A Delsarte–Yudin test of the harmonic frame {0, 1, 4, 8, 15, 20} modulo 28 as a ground state of 1/(r² + 1) on ℂP⁵

N = 28 pure states of a system with 6 levels act as classical particles. Unit vectors x and y have the distance r = √(1 − |⟨x,y⟩|²). The energy E sums 1/(r² + 1) over all 378 pairs, and E₀ is its minimum. The candidate is the states with amplitudes ω^(ja)/√6, where ω = exp(2πi/28), a runs over 0, 1, 4, 8, 15, 20, and j = 0, …, 27.

Bounds are rounded outwards (lower ones down, upper ones up). Unlike other decimals, differences from a bound (also as percentages) use its printed value, and shares of the slack are rounded so that they add up.

Among the a, the differences 1, 2, …, 14 modulo 28 occur 1, 0, 1, 2, 1, 0, 2, 2, 1, 0, 1, 2, 1, 2 times. So |Σ ω^(ja)|² = 2, 4, 2, 8, 2, 4, 16, 8, 2, 4, 2, 8, 2, 4 for j = 1, …, 14, and dividing by 36 gives the squared overlaps.

With t = |⟨x,y⟩|², a pair has f(t) = 1/(2 − t). The zonal polynomials of ℂP⁵ are P₁ = (6t − 1)/5, P₂ = (28t² − 14t + 1)/15, P₃ = (120t³ − 108t² + 24t − 1)/35, … Decimals are calculated from unrounded values, and then rounded.
t | partners n | f | P₁ | P₂ | P₃
1/18 | 12 | 18/35 | −2/15 | 5/243 | 1/1701
1/9 | 7 | 9/17 | −1/15 | −17/1215 | 121/8505
2/9 | 6 | 9/16 | 1/15 | −59/1215 | 11/1215
4/9 | 2 | 9/14 | 1/3 | 5/243 | −55/1701
So E/N = ½ Σ n f = 69201/9520. The candidate's structure factors S_k = 1 + Σ n P_k are S₁ = 0, S₂ = 364/405, S₃ = 148/135, so it's a 1-design. Any configuration's S_k are sums of squares, and for h = Σ c_k P_k,
2E/N = 28c₀ − h(1) + Σ n (f − h) + Σ_(k≥1) c_k S_k.
A bound needs h ≤ f and c₁, c₂, … ≥ 0.

Interpolating f at its own 1/18, 1/18, 1/9, 1/9, 2/9, 2/9, 4/9, 4/9 gives Newton coefficients 18/35, 324/1225, 2916/20825, 26244/354025, 59049/1416100, 0.0234553, 0.0150784, 0.00969327, and h = 0.549069 + 0.278327 P₁ + 0.113866 P₂ + 0.0403221 P₃ + 0.0127332 P₄ + 0.00352975 P₅ + 0.000776704 P₆ + 0.000100515 P₇. It proves E₀/N ≥ 7.1876, and misses the candidate by (c₂S₂ + c₃S₃ + c₄S₄ + c₅S₅ + c₆S₆ + c₇S₇)/2 ≈ 0.0814.

With S₁ = 0 the 27 partners have the mean t = 11/81, so Jensen's inequality suggests a tangent there. At t = 11/81, f = 81/151 and f′ = 6561/22801, so the tangent is h = 24867/45602 + (10935/45602) P₁. The slack f − h = (6561/22801)(t − 11/81)²/(2 − t) is nonnegative on [0, 1). Hence E₀/N ≥ (28c₀ − h(1))/2 = (28 × 24867/45602 − 17901/22801)/2, and
7.2417 ≤ E₀/N ≤ 7.2691.

These bounds differ by 0.0274, which is 19% of the 0.143 saved over random positions. Of the slack, 20.9% comes from t = 1/18, 1.2% from t = 1/9, 13.3% from t = 2/9 and 64.6% from t = 4/9. The candidate is not a ground state: numerical descent reaches a verified E/N ≤ 7.2425, which is below the candidate's E/N by 0.0265, or 97% of the gap. So 7.2417 ≤ E₀/N ≤ 7.2425.